Two spin-½ fermions in a tilted box with two barriers, in one dimension

Two spin-½ fermions (ħ = m = 1) move in the continuum between hard walls at x = ±5, in the potential v(x) = 0.5χ[−1.75, −1.25] + 0.5x + 4χ[1.25, 1.75], where χ is 1 on its interval and 0 elsewhere. They have the Gaussian repulsion w(r) = exp(−4r²). E is the lowest singlet, and E′ the lowest triplet.

Bounds, including those on one-particle levels and Onsager's cost, are rounded outwards (lower ones down, upper ones up). Gaps come from the printed numbers.

The lowest one-particle levels are:
orbital | free wavenumber | energy to first order in v | certified at least
1 | (1/10)π | 0.049 + 0.357 | −1.326
2 | (1/5)π | 0.197 + 0.293 | −0.371
3 | (3/10)π | 0.444 + 0.019 | 0.302
4 | (2/5)π | 0.790 + 0.395 | 1.124
5 | (1/2)π | 1.234 + 0.225 | 1.832
6 | (3/5)π | 1.777 + 0.069 | 2.084
Dropping w gives E ≥ −2 × 1.326 = −2.652.

Onsager: w is positive definite, so the two particles with countercharges 0.7 and 0.7 at −4 and −3 have energy ≥ 0, self-terms included. In place of their repulsion, v gains 0.7w(|x + 4|) + 0.7w(|x + 3|), at a cost of ½(2 + 0.7² + 0.7²)w(0) + 0.49w(1) ≤ 1.499. The new levels give E ≥ −2 × 0.820 − 1.499 = −3.139, worse than dropping w.

A preliminary trial state gives E ≤ −2.33. Bazley's inequality w ≥ P[P(w + c)⁻¹P]⁻¹P − c holds for any projection P and shift c > 0. If P keeps the orbital products with energy under the cutoff −2.33 + c, all others stay at or above −2.33, and a finite matrix gives the bound. For the orbitals (1,1) alone, ⟨w⟩ ≈ 0.353 would become 1/1.389 − 0.5 ≈ 0.220 at c = 0.5. The cutoff −1.83 keeps one singlet and gives −2.431. The best trial state's main configurations in the first eight orbitals have these uncertified weights.
orbitals | energy | in that matrix's lowest state | in the best trial state
(1,1) | −2 × 1.326 = −2.652 | 1.0000 | 0.9774
(1,2) | −1.326 − 0.371 = −1.697 | left out | 0.0126
(2,2) | −2 × 0.371 = −0.742 | left out | 0.0047
(2,3) | −0.371 + 0.302 = −0.069 | left out | 0.0016
(1,4) | −1.326 + 1.124 = −0.202 | left out | 0.0009
(1,6) | −1.326 + 2.084 = 0.758 | left out | 0.0004
(3,3) | 2 × 0.302 = 0.604 | left out | 0.0004
all others | – | under 0.0005 | 0.0020

Rayleigh–Ritz gives upper bounds, and gaps are relative to w's effect, 0.315.
c | cutoff | states | lower | upper | gap | time
0.5 | −1.83 | 1 | −2.44 | −2.29 | 48% | 20 ms
2 | −0.33 | 4 | −2.357 | −2.318 | 12% | 20 ms
5 | 2.67 | 19 | −2.3406 | −2.3315 | 2.9% | 30 ms
10 | 7.67 | 56 | −2.3375 | −2.3354 | 0.67% | 30 ms
30 | 27.67 | 215 | −2.336820 | −2.336783 | 0.012% | 60 ms
At the fixed cutoff 7.67, c = 0.5 gives −2.36182, c = 5 gives −2.33933, c = 10 gives −2.33745 and c = 11 gives only the omitted states' 7.67 − 11 = −3.33. Altogether −2.336820 ≤ E ≤ −2.336783.

The same method encloses the other state.
state | bound without w | main orbitals and weight | lower | upper | minus E
lowest triplet | −1.697 | (1,2), over 99% | −1.669700 | −1.669674 | [0.667083, 0.667146]

Other repulsions give:
w | E | E′ − E
0.1 exp(−4r²) | [−2.61559, −2.61558] | [0.92254, 0.92257]
0.25 exp(−4r²) | [−2.56465, −2.56464] | [0.87569, 0.87572]
0.5 exp(−4r²) | [−2.48370, −2.48368] | [0.80136, 0.80141]
1.5 exp(−4r²) | [−2.20991, −2.20984] | [0.55194, 0.55206]